First hole band in a continuum model of MoTe₂/WSe₂ at 1°

Take a moiré period of 4.9 nm and a mass of 0.6 mₑ, rounded so that a wave p = (h, j), in reciprocal vectors 60° apart, costs 139|p|² = 139(h² + hj + j²) meV. Summing over g = (1, 0), (−1, 1), (0, −1), and with illustrative couplings, one valley's holes see −22 Σ cos(g·r + 140°). K is (1/3, 1/3). With bands E₁(k) ≤ E₂(k) ≤ …, bound the first one's width W and the gap Δ = min E₂ − max E₁.

Bounds not marked as approximate are rounded outwards (lower ones down, upper ones up), scaled squared distances up and margins down. Percentages and bounds on W and Δ come from the printed numbers.

The potential is at least −62.1, so H ≥ 139|p|² − 62.1. Using that on the waves beyond a cutoff, in the Schur complement, gives a lower matrix to set against Ritz's. At Γ and ±K, combine each wave with its turns by 120°, which takes (1, 0) to (−1, 1), and by 240°, weighted by 1, ωᵐ and ω²ᵐ, with ω = exp(2πi/3). H conserves this rotation index m, and the waves with |p|² ≤ 1/3 give these small matrices:

k | m | diagonal entry | lowest level ≤ | with more waves
Γ | 0 | 0 | 0 | [−5.6, −5.5]
Γ | 1 | – | – | [126.6, 126.7]
Γ | 2 | – | – | [126.6, 126.7]
K | 0 | 139/3 − 22 cos 140° ≈ 63.19 | 63.2 | [59.9, 60.0]
K | 1 | 139/3 − 22 cos 260° ≈ 50.15 | 50.2 | [49.0, 49.1]
K | 2 | 139/3 − 22 cos 20° ≈ 25.66 | 25.7 | [22.0, 22.1]

Time reversal gives −K the levels of K, with m = 1 and 2 exchanged. In the whole zone |k| ≤ 1/√3, and one lower matrix serves for all levels below 121 if the omitted waves lie higher:

waves | omitted waves at least | upper − lower for E₁ and E₂ at the corners
13 | 139(√4 − 1/√3)² − 62.1 ≈ 219 | up to about 1.5
19 | 139(√7 − 1/√3)² − 62.1 ≈ 533 | up to about 0.0074

The symmetry k → −k, the rotations and a mirror with complex conjugation leave 1/12 of the zone, a triangle with corners Γ = (0, 0), M = (1/2, 0) and K = (1/3, 1/3). Cut it into cells, and let μ ≤ E₁ be the lower matrix's least eigenvalue. For any point c, μ − 139|k − c|² is concave in k, so its least value at the corners bounds the whole cell. With rounded entries, four triangles give E₁ ≥ −6.0:

corners | μ there | c | 139 × squared distance to c | least difference
Γ, (1/4, 0), (1/12, 1/12) | −5.6, 2.1, −3.0 | (0.01, 0) | 0.1, 8.1, 2.6 | −6.0
(1/12, 1/12), (1/4, 0), (1/6, 1/6) | −3.0, 2.1, 4.6 | (1/12, 1/12) | 0, 2.9, 2.9 | −3.0
(1/6, 1/6), M, K | 4.6, 17.2, 22.0 | (1/6, 1/6) | 0, 11.6, 11.6 | 4.6
(1/4, 0), M, (1/6, 1/6) | 2.1, 17.2, 4.6 | (0.24, 0.01) | 0.1, 9.1, 2.6 | 2.0

From above, freeze each cell's lowest state at its centre. Its energy is convex in k, so the corners prove E₁ ≤ 27.9:

corners | frozen state's energy there
Γ, M, (1/6, 1/6) | −4.1, 26.0, 4.9
(1/6, 1/6), (1/3, 1/12), (1/4, 1/4) | 5.2, 11.9, 16.4
(1/4, 1/4), (1/3, 1/12), K | 16.1, 13.4, 27.9
(1/3, 1/12), M, K | 14.5, 19.1, 27.4

E₂ is bounded from below like E₁, after adding to the lower matrix a large multiple of the projector on the centre's lowest state, which has rank one. Conversely, E₁ ≤ −5.590 at Γ, E₁ ≥ 22.033 at K and E₂ ≤ 42.665 at M, so Δ ≤ 20.632 and W ≥ 27.623. The slack is the distance to that, as a share of it. Now bisect the worst cell repeatedly, each half keeping its parent's bound if that is better. Here the corner values and distances aren't rounded.

triangles, at most | min E₁ ≥ | max E₁ ≤ | min E₂ ≥ | W ≤ | slack | time
4 | −5.7 | 27.9 | 37.5 | 33.6 | 22% | 0.1 s
16 | −5.62 | 22.46 | 42.58 | 28.08 | 1.7% | 0.4 s
64 | −5.616 | 22.039 | 42.660 | 27.655 | 0.12% | 1.2 s

So 27.623 ≤ W ≤ 27.655 and 20.621 ≤ Δ ≤ 20.632 meV. The band is isolated, with Δ/W ≥ 0.74, and has m = 0, 2 and 1 at Γ, K and −K.

As the amplitude varies from its 22 meV, these are the lowest state's m and the least margin by which it lies below the next:

amplitude | Γ | K | −K
2 | 0, by 137 | 2, by 2.2 | 1, by 2.2
6 | 0, by 133 | 2, by 6.8 | 1, by 6.8
20 | 0, by 125 | 2, by 24 | 1, by 24
60 | 0, by 140 | 2, by 80 | 1, by 80